Two-mode Rabi model with a Stark term and a Kerr term: third level of a sector

A doublet (σz = ±1, σ₊ = σ₋† = |↑⟩⟨↓|) couples to untruncated oscillators a and b. In units of a's quantum,
H = a†a + b†b + σz + 0.1σz a†a + 0.02a†²a² + 0.3(ab + a†b†)(σ₊ + σ₋).
Enclose the third-lowest eigenvalue E among the states that H connects to |0,1,↓⟩ (no quanta in a, one in b).

Bounds are rounded outwards (lower ones down, upper ones up). Gaps and percentage errors come from the printed numbers.

abσ₊ annihilates |0,1,↓⟩, and a†b†σ₊ and a†b†σ₋ alternately generate |0,1,↓⟩, |1,2,↑⟩, |2,3,↓⟩, |3,4,↑⟩, |4,5,↓⟩, …. In this chain d(n) = ⟨n|H|n⟩ and β(n) = ⟨n−1|H|n⟩², counting sites from 0.
|2j,2j+1,↓⟩: d(2j) = 2j + (2j+1) − 1 − 0.1(2j) + 0.02(2j)(2j−1) = 0.08j² + 3.76j, β(2j) = 0.09(2j+1)(2j).
|2j+1,2j+2,↑⟩: d(2j+1) = (2j+1) + (2j+2) + 1 + 0.1(2j+1) + 0.02(2j+1)(2j) = 0.08j² + 4.24j + 4.1, β(2j+1) = 0.09(2j+2)(2j+1).
Thus d = 0, 4.1, 3.84, 8.42, 7.84, 12.9, 12, 17.54, … and β = 0, 0.18, 0.54, 1.08, 1.8, 2.7, 3.78, 5.04, ….

For any weight q > 0, a link can lower the energy by at most qψ(n)² + (β/q)ψ(n−1)², by a completed square. So H ≥ diag R, with R(n) = d(n) − q(n) − β(n+1)/q(n+1) and q(0) = 0. For the tail, q(2j) = 0.5(2j+1) and q(2j+1) = 0.75(2j+2) give, for n ≥ 1,
R(2j) = 0.08j² + 3.76j − 0.5(2j+1) − 0.12(2j+1) = 0.08j² + 2.52j − 0.62,
R(2j+1) = 0.08j² + 4.24j + 4.1 − 0.75(2j+2) − 0.18(2j+2) = 0.08j² + 2.38j + 2.24.
Beyond site 6, R(n) ≥ R(7) = 10.1 ≥ x = 4.619, so there the pivots of H − x, eliminated inwards by p(n) = d(n) − x − β(n+1)/p(n+1), are at least q(n). From q(7) = 6, rounding down:
p(6): 7.381 − 5.04/6 → 6.541
p(5): 8.281 − 3.78/6.541 → 7.703
p(4): 3.221 − 2.7/7.703 → 2.87
p(3): 3.801 − 1.8/2.87 → 3.173
p(2): −0.779 − 1.08/3.173 → −1.12
p(1): −0.519 + 0.54/1.12 → −0.037
p(0): −4.619 + 0.18/0.037 → 0.245
With two negative pivots, Sylvester's law of inertia allows at most two levels below x, so E ≥ 4.619.

Cutting the chain after site 6 can only raise each level (Ritz). At x = 4.621, rounding up:
p(6): 7.379 → 7.379
p(5): 8.279 − 3.78/7.379 → 7.767
p(4): 3.219 − 2.7/7.767 → 2.872
p(3): 3.799 − 1.8/2.872 → 3.173
p(2): −0.781 − 1.08/3.173 → −1.121
p(1): −0.521 + 0.54/1.121 → −0.039
p(0): −4.621 + 0.18/0.039 → −0.005
Three are negative, so E < 4.621.

Likewise, with more digits and enough sites to converge, for levels 1 to 4:
level | uncoupled | lower | upper
1 | 0 | −0.0450 | −0.0449
2 | 3.84 | 3.1064 | 3.1065
3 | 4.1 | 4.6206 | 4.6207
4 | 7.84 | 6.5670 | 6.5671
Levels 2 and 3 stay at least 1.51 apart.

Levels 2 to 4 have the mean spacing D ≈ 1.73. Each row is a separate certificate, whose pivots keep more digits than the worked ones.
last site kept | lower (pivots) | upper (chain cut there) | gap/D | time
2 | 4.61 | 4.74 | 0.075 | 5 ms
3 | 4.617 | 4.638 | 0.012 | 6 ms
4 | 4.6187 | 4.6227 | 0.0023 | 4 ms
5 | 4.62045 | 4.62079 | 2.0e-4 | 5 ms
7 | 4.6206322 | 4.6206335 | 7.5e-7 | 4 ms
8 | 4.620632981 | 4.620633026 | 2.6e-8 | 5 ms

The uncertified eigenvector's largest weights are 66.9% on |1,2,↑⟩, 28.7% on |2,3,↓⟩ and 3.1% on |3,4,↑⟩, with ⟨a†a⟩ ≈ 1.37, ⟨b†b⟩ ≈ 2.37 and ⟨σz⟩ ≈ 0.400. Second-order perturbation theory about site 1 gives 4.1 + 0.18/4.1 + 0.54/0.26 ≈ 6.2208, which is too high by 92% of D.